Sharing out the kinetic energy in H₈⁷⁺ as a piece of the diamond lattice

Nuclei 1–8, each of charge 1, are fixed at (0,1,3), (1,0,2), (2,1,1), (2,3,3), (3,0,0), (3,2,2), (4,3,1) and (5,2,0), in units of 0.6/√3. An electron in ℝ³, at distances r₁, …, r₈ from them, has H = −½Δ − 1/r₁ − … − 1/r₈ in atomic units. How well do fragments of fewer than 8 nuclei bound its ground energy E from below?

Bounds are rounded outwards (lower ones down, upper ones up). Gaps, and the percentages of them closed, come from the printed bounds.

The point group Ci makes the sites within {1,8}, {2,7}, {3,6} and {4,5} equivalent. The distances are
site | to 1 | to 2 | to 3 | to 4 | to 5 | to 6 | to 7 | to 8
1 | 0 | 0.6 | 0.980 | 0.980 | 1.51 | 1.15 | 1.70 | 2.05
2 | 0.6 | 0 | 0.6 | 1.15 | 0.980 | 0.980 | 1.51 | 1.70
3 | 0.980 | 0.6 | 0 | 0.980 | 0.6 | 0.6 | 0.980 | 1.15
4 | 0.980 | 1.15 | 0.980 | 0 | 1.51 | 0.6 | 0.980 | 1.51

If H is an average of Hamiltonians with charges on fewer sites, E is at least the average of their ground energies, since H's ground state is a trial state for each of these fragments. If each fragment's weight is shared among its images under Ci, it's enough to match the total charges 2 on {1,8}, 2 on {2,7}, 2 on {3,6} and 2 on {4,5}. Single atoms do best with charge 8 each and the weights 1/4, 1/4, 1/4 and 1/4, which gives E ≥ −32. For more sites, a search with linear programs picks weights, and charges in steps of 0.5. Beyond pairs it skips some sets of sites, favouring the most spread out. Pairs are certified in spheroidal coordinates, larger fragments by Birman–Schwinger.

With nearest-neighbour pairs:
−½Δ − 4/r₁ − 4/r₂ (sites 0.6 apart) ≥ −16.22, weight 1/2
−½Δ − 4/r₃ − 4/r₅ (sites 0.6 apart) ≥ −16.22, weight 1/2
The charges add up: (1/2)(4) = 2 on {1,8}; (1/2)(4) = 2 on {2,7}; (1/2)(4) = 2 on {3,6}; (1/2)(4) = 2 on {4,5}. So E ≥ −(1/2)(16.22) − (1/2)(16.22) ≥ −16.22.

With all pairs:
−½Δ − 4/r₁ − 4/r₆ (sites 1.15 apart) ≥ −12.00, weight 1/2
−½Δ − 4/r₂ − 4/r₇ (sites 1.51 apart) ≥ −10.84, weight 1/4
−½Δ − 4/r₄ − 4/r₅ (sites 1.51 apart) ≥ −10.84, weight 1/4
The charges add up: (1/2)(4) = 2 on {1,8}; (1/4)(8) = 2 on {2,7}; (1/2)(4) = 2 on {3,6}; (1/4)(8) = 2 on {4,5}. So E ≥ −(1/2)(12.00) − (1/4)(10.84) − (1/4)(10.84) ≥ −11.42.

With triples:
−½Δ − 3/r₁ − 2.5/r₃ − 3/r₇ (sites 0.980, 1.70, 0.980 apart) ≥ −9.95, weight 80/463
−½Δ − 2.5/r₁ − 2.5/r₅ − 2.5/r₆ (sites 1.51, 1.15, 0.980 apart) ≥ −8.45, weight 230/463
−½Δ − 3/r₁ − 3/r₅ − 3/r₆ ≥ −10.85, weight 37/463
−½Δ − 2.5/r₂ − 2/r₃ − 3/r₇ (sites 0.6, 1.51, 0.980 apart) ≥ −9.34, weight 20/463
−½Δ − 3/r₂ − 2.5/r₄ − 3/r₇ (sites 1.15, 1.51, 0.980 apart) ≥ −9.87, weight 96/463
The charges add up: (80/463)(3) + (230/463)(2.5) + (37/463)(3) = 2 on {1,8}; (80/463)(3) + (20/463)(5.5) + (96/463)(6) = 2 on {2,7}; (80/463)(2.5) + (230/463)(2.5) + (37/463)(3) + (20/463)(2) = 2 on {3,6}; (230/463)(2.5) + (37/463)(3) + (96/463)(2.5) = 2 on {4,5}. So E ≥ −(80/463)(9.95) − (230/463)(8.45) − (37/463)(10.85) − (20/463)(9.34) − (96/463)(9.87) ≥ −9.24.

With quadruples:
−½Δ − 1.5/r₁ − 1/r₃ − 1.5/r₅ − 2/r₆ (sites 0.980, 1.51, 1.15, 0.6, 0.6, 0.980 apart) ≥ −6.81, weight 1/22
−½Δ − 2/r₁ − 2/r₃ − 1.5/r₆ − 1.5/r₇ (sites 0.980, 1.15, 1.70, 0.6, 0.980, 0.6 apart) ≥ −8.34, weight 1/22
−½Δ − 1.5/r₁ − 1.5/r₃ − 1.5/r₆ − 1.5/r₈ (sites 0.980, 1.15, 2.05, 0.6, 1.15, 0.980 apart) ≥ −6.31, weight 1/4
−½Δ − 2/r₁ − 1.5/r₃ − 2/r₆ − 2/r₈ ≥ −8.36, weight 3/11
−½Δ − 2.5/r₂ − 2.5/r₄ − 2.5/r₅ − 2.5/r₇ (sites 1.15, 0.980, 1.51, 1.51, 0.980, 1.15 apart) ≥ −10.91, weight 17/44
The charges add up: (1/22)(1.5) + (1/22)(2) + (1/4)(3) + (3/11)(4) = 2 on {1,8}; (1/22)(1.5) + (17/44)(5) = 2 on {2,7}; (1/22)(3) + (1/22)(3.5) + (1/4)(3) + (3/11)(3.5) = 2 on {3,6}; (1/22)(1.5) + (17/44)(5) = 2 on {4,5}. So E ≥ −(1/22)(6.81) − (1/22)(8.34) − (1/4)(6.31) − (3/11)(8.36) − (17/44)(10.91) ≥ −8.77.

All 8 nuclei together, with 9 Sturmian shells each, give −8.4335 ≤ E ≤ −8.4255 in 1.5 s. Gaps are measured from −8.4255.
fragments | site sets tried | lower | gap/(−E) | previous gap closed | added time
atoms | 4 | −32 | 280% | – | –
nearest-neighbour pairs | 4 | −16.22 | 93% | 67% | 70 ms
all pairs | 16 | −11.42 | 36% | 62% | 0.4 s
triples | 15 | −9.24 | 9.7% | 73% | 33 s
quadruples | 12 | −8.77 | 4.1% | 58% | 29 s

By weight, the chosen pairs are 1.33 apart, against 1.07 over all 28 pairs. Searching again without one pair and its equivalents takes −11.42 to −11.64 for {1,6}, −11.64 for {4,5} and −11.55 for {2,7}. The pair bound lets each fragment choose its own state, with these uncertified moments:
state | ⟨−½Δ⟩ | ⟨1/r⟩ at 1,8 | ⟨1/r⟩ at 2,7 | ⟨1/r⟩ at 3,6 | ⟨1/r⟩ at 4,5
{1,6}, charges 4, 4 | 7.00 | 2.37 | – | 2.37 | –
{2,7}, charges 4, 4 | 7.35 | – | 2.27 | – | –
{4,5}, charges 4, 4 | 7.35 | – | – | – | 2.27
all 8 | 2.4 | 1.00 | 1.30 | 1.85 | 1.26
On average they pay 7.18 of kinetic energy for 18.6 of attraction, where the real state pays 2.4 for 10.8.

The nuclei repel by at least 29.66, so the −16.22 from nearest-neighbour pairs, unlike the atoms' bound, puts this geometry above −0.5, the energy of hydrogen and 7 distant bare nuclei.